A Delsarte–Yudin test of a set of 4 × 4 × 9 product states as a ground state of 1/(r² + 1) on ℂP¹¹

N = 144 pure states of a system with 12 levels act as classical particles. Unit vectors x and y have the distance r = √(1 − |⟨x,y⟩|²). The energy E sums 1/(r² + 1) over all 10296 pairs, and E₀ is its minimum. The candidate is the products of one each of a qubit's 4 tetrahedral states, a qubit's 4 tetrahedral states and a qutrit's 9 equiangular (Hesse) states.

Bounds are rounded outwards (lower ones down, upper ones up). Unlike other decimals, differences from a bound (also as percentages) use its printed value, and shares of the slack are rounded so that they add up.

Squared overlaps multiply. Within the factors they are 1 (×1), 1/3 (×3); 1 (×1), 1/3 (×3); 1 (×1), 1/4 (×8).

With t = |⟨x,y⟩|², a pair has f(t) = 1/(2 − t). The zonal polynomials of ℂP¹¹ are P₁ = (12t − 1)/11, P₂ = (91t² − 26t + 1)/66, P₃ = (560t³ − 315t² + 42t − 1)/286, … Decimals are calculated from unrounded values, and then rounded.
t | partners n | f | P₁ | P₂ | P₃
1/36 | 72 | 36/71 | −2/33 | 41/7776 | −751/3335904
1/12 | 48 | 12/23 | 0 | −7/864 | 25/11232
1/9 | 9 | 9/17 | 1/33 | −31/2673 | 199/104247
1/4 | 8 | 4/7 | 2/11 | 1/352 | −23/4576
1/3 | 6 | 3/5 | 3/11 | 1/27 | −17/3861
So E/N = ½ Σ n f = 37.24333. The candidate's structure factors S_k = 1 + Σ n P_k are S₁ = 0, S₂ = 112/99, S₃ = 1340/1287, so it's a 1-design. Any configuration's S_k are sums of squares, and for h = Σ c_k P_k,
2E/N = 144c₀ − h(1) + Σ n (f − h) + Σ_(k≥1) c_k S_k.
A bound needs h ≤ f and c₁, c₂, … ≥ 0.

With S₁ = 0 the 143 partners have the mean t = 1/13, so Jensen's inequality suggests a tangent there. At t = 1/13, f = 13/25 and f′ = 169/625, so the tangent is h = 3913/7500 + (1859/7500) P₁. The slack f − h = (169/625)(t − 1/13)²/(2 − t) is nonnegative on [0, 1). Hence E₀/N ≥ (144c₀ − h(1))/2 = (144 × 3913/7500 − 481/625)/2, and
37.1800 ≤ E₀/N ≤ 37.2434.

These bounds differ by 0.0634, which is 51% of the 0.125 saved over random positions. Of the slack, 18.8% comes from t = 1/36, 0.2% from t = 1/12, 1.2% from t = 1/9, 29.3% from t = 1/4 and 50.5% from t = 1/3. The candidate is not a ground state: numerical descent reaches a verified E/N ≤ 37.1877, which is below the candidate's E/N by 0.0556, or 88% of the gap. So 37.1800 ≤ E₀/N ≤ 37.1877.